Weighted clusters for the spin-1/2 Heisenberg model on the rhombohedral lattice, J = (1, 0.5)

Spins 1/2 sit on the infinite rhombohedral lattice (triangular layers in ABC stacking). Its 3D cell has one site (A), and A(1,−1,0) is A shifted by (1,−1,0) cells. Each cell's six bonds form two symmetry classes:
class 1, J₁ = 1: A–A(1,−1,0), A–A(1,0,1), A–A(0,1,1) (in a layer, making sheets)
class 2, J₂ = 0.5: A–A(1,0,0), A–A(0,1,0), A–A(0,0,1) (between layers, making a connected net)
H = Σ J Sᵢ·Sⱼ counts each bond once, with ħ = 1. Bound the ground-state energy per site, e.

Bounds are rounded outwards (lower ones down, upper ones up), and a tiny safety margin can shift even round values. Gaps and percentages come from the printed numbers.

Let c₁, c₂ be the means of ⟨S·S⟩ over each class. Then e = 3c₁ + 1.5 c₂. Adding angular momenta shows 3c₁ ≥ −3/4 on a triangle (A, A(1,−1,0), A(0,−1,−1)) and c₁ + 2c₂ ≥ −3/4 on a triangle (A, A(1,0,0), A(0,0,−1)). Multiplying by 0.75 and 0.75 and summing gives e ≥ −1.1250.

Any state bounds e from above. These repeat a unit along the given cell vectors, perhaps with commuting or disjoint gates on top, so that interval arithmetic can evaluate them on the infinite lattice.
optimized unit | repeated by | e ≤
seven unentangled spins | (1,2,1) (1,0,2) (1,−1,−1) | −0.3990
seven spins with 42 commuting gates exp(−iθSᶻSᶻ), one a bond, in local axes | (1,2,1) (1,0,2) (1,−1,−1) | −0.5308
one 16-site cluster | (3,0,2) (1,−1,−2) (0,2,0) | −0.5152
one 16-site cluster joined by four 4-site gates | (3,0,2) (1,−1,−2) (0,2,0) | −0.5437

For Anderson's cluster bound, spread one cell's total couplings, 3 for c₁ and 1.5 for c₂, over the matching terms in a cluster, to make an operator W. Averaged over its symmetry copies, ⟨W⟩ = e in the ground state, so e ≥ λ for its lowest eigenvalue λ. The weights can be tuned, and other terms added with weights that cancel over equivalent places, since neither changes that average. These are six of 50 clusters tried with tuned weights, each the best trade-off of bound and simplicity in its size range, except III, picked as a weaker contrast:
I, a triangle with two of its 22 neighbours: A, A(1,0,0), A(0,0,−1), A(0,1,0), A(1,−1,−1)
II, a triangle with five of its 22 neighbours: A, A(1,0,0), A(0,0,−1), A(0,1,0), A(1,−1,−1), A(1,0,−1), A(1,−1,0), A(0,−1,−1)
III, a tetrahedron with three of its 24 neighbours and one further site: A, A(1,0,0), A(0,1,0), A(0,0,−1), A(1,1,0), A(1,0,−1), A(0,1,−1), A(1,1,−1)
IV, a triangle with eight of its 22 neighbours: A, A(1,0,0), A(0,0,−1), A(0,1,0), A(1,−1,−1), A(1,−1,0), A(0,−1,−1), A(1,0,1), A(−1,0,−1), A(−1,1,0), A(0,1,1)
V, A with its twelve neighbours: A, A(1,−1,0), A(−1,1,0), A(1,0,1), A(−1,0,−1), A(0,1,1), A(0,−1,−1), A(1,0,0), A(−1,0,0), A(0,1,0), A(0,−1,0), A(0,0,1), A(0,0,−1)
VI, a class-1 bond with 14 of its 18 neighbours: A, A(1,−1,0), A(1,0,0), A(0,−1,0), A(1,0,1), A(0,−1,−1), A(−1,1,0), A(2,−2,0), A(0,0,1), A(0,0,−1), A(1,−1,1), A(1,−1,−1), A(−1,0,−1), A(0,1,1), A(2,−1,1), A(1,−2,−1)

The table has certified lower bounds on e, with the number of free weights in brackets. The gap is from a row's best bound to the best trial state's energy, relative to that energy's magnitude, 0.5437.
cluster | sites | bonds by class | equal weights | tuned weights | added pair terms | added four-site terms | gap | seconds
I | 5 | 5+3 | −1.1480 | −0.9927 (3) | none free | −0.9277 (4) | 71% | <0.1
II | 8 | 8+10 | −0.9765 | −0.8809 (9) | −0.8790 (12) | −0.8179 (59) | 50% | 0.3
III | 8 | 6+12 | −1.0001 | −1.0001 (1) | none free | none free | 84% | 0.2
IV | 11 | 17+11 | −0.9182 | −0.7305 (14) | −0.7262 (24) | not run | 34% | 0.9
V | 13 | 18+18 | −0.8306 | −0.7005 (3) | none free | −0.6906 (18) | 27% | 2
VI | 16 | 25+18 | −0.8475 | −0.7063 (11) | −0.6984 (26) | not run | 28% | 27
On V, tuned weights close 45% of the gap from −0.8306, added pair terms none and added four-site terms 3.5%. The 5 sites of I beat the 8 of III by 0.0724.

Number the sites of V from 1 to 13. Each row's terms share its weight evenly.
for | terms | equal weight | mean in a ground state of that W | tuned weight
c₁ | 1–2, 1–3, 1–4, 1–5, 1–6, 1–7 | 1 | −0.017 | 2.16
c₁ | 2–4, 2–7, 3–5, 3–6, 4–6, 5–7 | 1 | −0.431 | 0.69
c₁ | 8–10, 8–13, 9–11, 9–12, 10–13, 11–12 | 1 | −0.246 | 0.15
c₂ | 1–8, 1–9, 1–10, 1–11, 1–12, 1–13 | 0.5 | −0.149 | 0.92
c₂ | 2–8, 2–11, 3–9, 3–10, 4–8, 4–12, 5–9, 5–13, 6–10, 6–12, 7–11, 7–13 | 1 | −0.063 | 0.58
Equal weights let c₁ be −0.431 on 2–4 but −0.017 on the equivalent 1–2. Tuning gives these two terms the weights 0.12 and 0.36, and both means become −0.192 in a mixture of the tuned W's lowest states. For total Sᶻ = 1/2, 3/2, 5/2, 7/2, 9/2, W's lowest levels are −0.7006, −0.7006, −0.7006, −0.6994, −0.6569, and no other sector goes below the least of them. With these rounded weights, interval Cholesky factorization proves W ≥ −0.7006, so e ≥ −0.7006. The table's −0.7005 comes from a separate certificate, with the weights tuned to seven decimals.

The best lower bound is the table's entry for V with added four-site terms, whose certificate isn't printed. So −0.6906 ≤ e ≤ −0.5437, which is 0.1447 to 0.2916 below the unentangled state's −0.3990. Diagonalizing 15 sites with periods (2,−1,2) (1,2,1) (1,−1,−2) gives an uncertified −0.5577.
uncertified mean | optimum of cluster V | best trial state | difference × coefficient in e
c₁ | −0.1896 | −0.1609 | 0.0861
c₂ | −0.0811 | −0.0407 | 0.0606
The last column adds up to 0.1467, which differs from cluster V's gap of 0.1469 owing to rounding.

Retuning cluster V, without added terms, at other values of J₂ gives these bounds, beside its uncertified means:
J₂ | e ≥ | c₁ | c₂
−0.1 | −0.6359 | −0.21 | 0.02
0.1 | −0.6359 | −0.21 | −0.02
0.3 | −0.6596 | −0.20 | −0.05
0.7 | −0.7591 | −0.18 | −0.11
0.9 | −0.8329 | −0.16 | −0.13
1.3 | −1.0202 | −0.11 | −0.18
Used as a trial state at another J₂, the original ground state has energy e + (3c₂)(J₂ − 0.5), which can't be below that row's bound. Since e ≤ −0.5437, J₂ = 1.3 gives c₂ ≥ (−1.0202 + 0.5437)/2.4 ≥ −0.199 and J₂ = −0.1 gives c₂ ≤ (−0.6359 + 0.5437)/(−1.8) ≤ 0.052.